One qubit and three modes with anisotropic, transverse and quadrature coupling

With Pauli matrices X, Y, Z and untruncated oscillators a, b and c, in units of a's quantum,
H = a†a + 0.5b†b + 1.5c†c + [(0.8X − 0.4iY)a† + h.c.] + 0.5X(b + b†) + [0.4iYc† + h.c.].
Bound the ground energy E from below, by sums of squares and by constraints on the ground state's moments.

Bounds are rounded outwards (lower ones down, upper ones up). Gaps and percentages come from the printed numbers, unless stated otherwise.

H is real and commutes with Z(−1)^(a†a + b†b + c†c). A Ritz state with up to 16 quanta gives E ≤ −1.2467652, which is S ≈ 1.25 below the uncoupled level at 0. Dropping the squares A†A with A = 0.8X − 0.4iY + a, 0.5A†A with A = X + b and 1.5A†A with A = (4/15)iY + c leaves −211/150 − 0.64Z, so E ≥ −2.0467, a gap of 0.64 S.

Any other squares A†A may be dropped too, if what remains acts on the qubit alone. Letting A combine a, a†, b, b†, c, c† and qubit operators of the same symmetry gives −1.5470, closing 62% of that gap. Further terms in A, the best pair first, with the runners-up in brackets:
Za and Za†: −1.3436, 88% closed (in their place, the pair with Zb would reach about −1.3823 and that with Zc −1.4942).
Zb and Zb†: −1.3043, 93% closed (in their place, the pair with Zc would reach about −1.3282).
Zc and Zc†: −1.3011, 93% closed.

Pruned and rounded, such a certificate is H = R + Σ Qᵢⱼvᵢ†vⱼ, with Q positive semidefinite and given by its lower triangle:
v = (X, iY, a, a†, c, c†, Za, Za†, Zb, Zb†),
Q = [0.017; 0.036, 1.175; −0.029, −0.173, 0.072; 0.025, 0.17, −0.063, 0.057; 0.004, 0.264, 0.021, −0.021, 1.482; −0.004, −0.136, 0.021, −0.021, 0, 0.018; −0.042, 0.665, −0.036, 0.041, 0.015, −0.076, 0.838; 0.015, 0.139, −0.041, 0.036, 0.076, −0.015, 0.063, 0.033; 0.023, 0.419, −0.042, 0.049, 0.008, −0.055, −0.031, 0.012, 0.458; 0.023, 0.081, −0.049, 0.042, 0.055, −0.008, −0.012, 0.031, 0, 0.042].
Expanding reproduces H's terms with oscillators, for example:
Xa: −0.029 + 0.025 + 0.665 + 0.139 = 0.8
iYa: 0.042 + 0.015 + 0.173 + 0.17 = 0.4
Xb: 0.419 + 0.081 = 0.5
iYc: −0.264 − 0.136 = −0.4
a†a: 0.072 + 0.057 + 0.838 + 0.033 = 1
b†b: 0.458 + 0.042 = 0.5
c†c: 1.482 + 0.018 = 1.5
iYb: −0.023 + 0.023 = 0
Xc: 0.004 − 0.004 = 0
a²: −0.063 + 0.063 = 0
What remains is R = −1.342, so E ≥ −1.342. This short version closes 88% of the first gap.

Allowing every A that is linear in the oscillators is the same as minimizing ⟨H⟩ over moments of degree 2 with all ⟨A†A⟩ ≥ 0, and gives −1.3011. An eigenstate also has ⟨[H, O]⟩ = 0, which that optimum violates. Of the most violated cases, these four gain most, with shares from unrounded bounds:
[H, Xb] = −0.5 − 0.5Xb + 0.8(Zab − Za†b − Zbc + Zc†b) has the mean 0.12. Imposed alone, it closes 21% of what is left.
[H, Xa] = −0.8 − 0.4Z − Xa + 0.8(Za² − Za†a − Zac + Zc†a) has the mean 0.14. Imposed alone, it closes 14% of what is left.
[H, iYb] = −0.5Z − 0.5iYb − 1.6(Zab + Za†b) − Zb² − Zb†b has the mean −0.16. Imposed alone, it closes 2.2% of what is left.
[H, iYa] = −0.4 − 0.8Z − iYa − 1.6(Za² + Za†a) − Zab − Zb†a has the mean −0.12. Imposed alone, it closes 1.4% of what is left.
A ground state has ⟨O†[H, O]⟩ ≥ 0 as well, since O cannot lower its energy. The cases that limit the fourth moments are
O = a²: ⟨1.6Xa†²a − 0.8iYa†²a + 2a†²a²⟩ ≤ 0.
O = ab: ⟨0.5Xa†b†a + 0.8Xa†b†b − 0.4iYa†b†b + 1.5a†b†ab⟩ ≤ 0.
O = ac: ⟨0.4i(Ya†c†a − Ya†c†c) + 0.8Xa†c†c + 2.5a†c†ac⟩ ≤ 0.
O = b²: ⟨Xb†²b + b†²b²⟩ ≤ 0.
O = bc: ⟨0.4iYb†c†b + 0.5Xb†c†c + 2b†c†bc⟩ ≤ 0.
O = c²: ⟨0.8iYc†²c + 3c†²c²⟩ ≤ 0.

In the table O runs over the products whose commutator fits the degree, and ⟨Oᵢ†[H, Oⱼ]⟩ is a positive matrix.
constraints | moments | lower bound | gap/S | time
degree 2: squares | 31 | −1.3011 | 0.043 | 10 ms
and [H, O] | 31 | −1.2685 | 0.017 | 10 ms
and O†[H, O] | 31 | −1.2685 | 0.017 | 30 ms
degree 4: squares alone | 219 | −1.3011 | 0.043 | 0.1 s
and O†[H, O] for O = a², ab, ac, b², bc, c² | 219 | −1.2560 | 0.0074 | 0.1 s
and [H, O] | 219 | −1.2489 | 0.0017 | 0.1 s
and O†[H, O] | 219 | −1.2467733 | 6.5e-6 | 0.3 s
Squares of degree 4 alone gain nothing, as their quartic terms cannot cancel. The solver's residuals are bounded with the ground state's ‖aᵏψ‖ ≤ 1.2ᵏ, ‖bᵏψ‖ ≤ 1 and ‖cᵏψ‖ ≤ (4/15)ᵏ, which follow from taking those powers for O. Maximizing ⟨H⟩ under the last row's constraints gives E ≤ −1.2386 with no trial state.

With ⟨H⟩ held below the Ritz bound, the sixth row encloses these moments of the equal mixture of ground states:
moment | first row's optimum (uncertified) | proved
⟨Xa⟩ | −0.769 | [−0.725, −0.714]
⟨iYa⟩ | −0.200 | [−0.18, −0.16]
⟨Xb⟩ | −0.853 | [−0.82, −0.78]
⟨iYc⟩ | 0.091 | [0.088, 0.092]
⟨a²⟩ | 0.536 | [0.50, 0.52]
⟨a†a⟩ | 0.616 | [0.54, 0.56]
⟨b†b⟩ | 0.766 | [0.67, 0.72]
⟨c†c⟩ | 0.011 | [0.009, 0.012]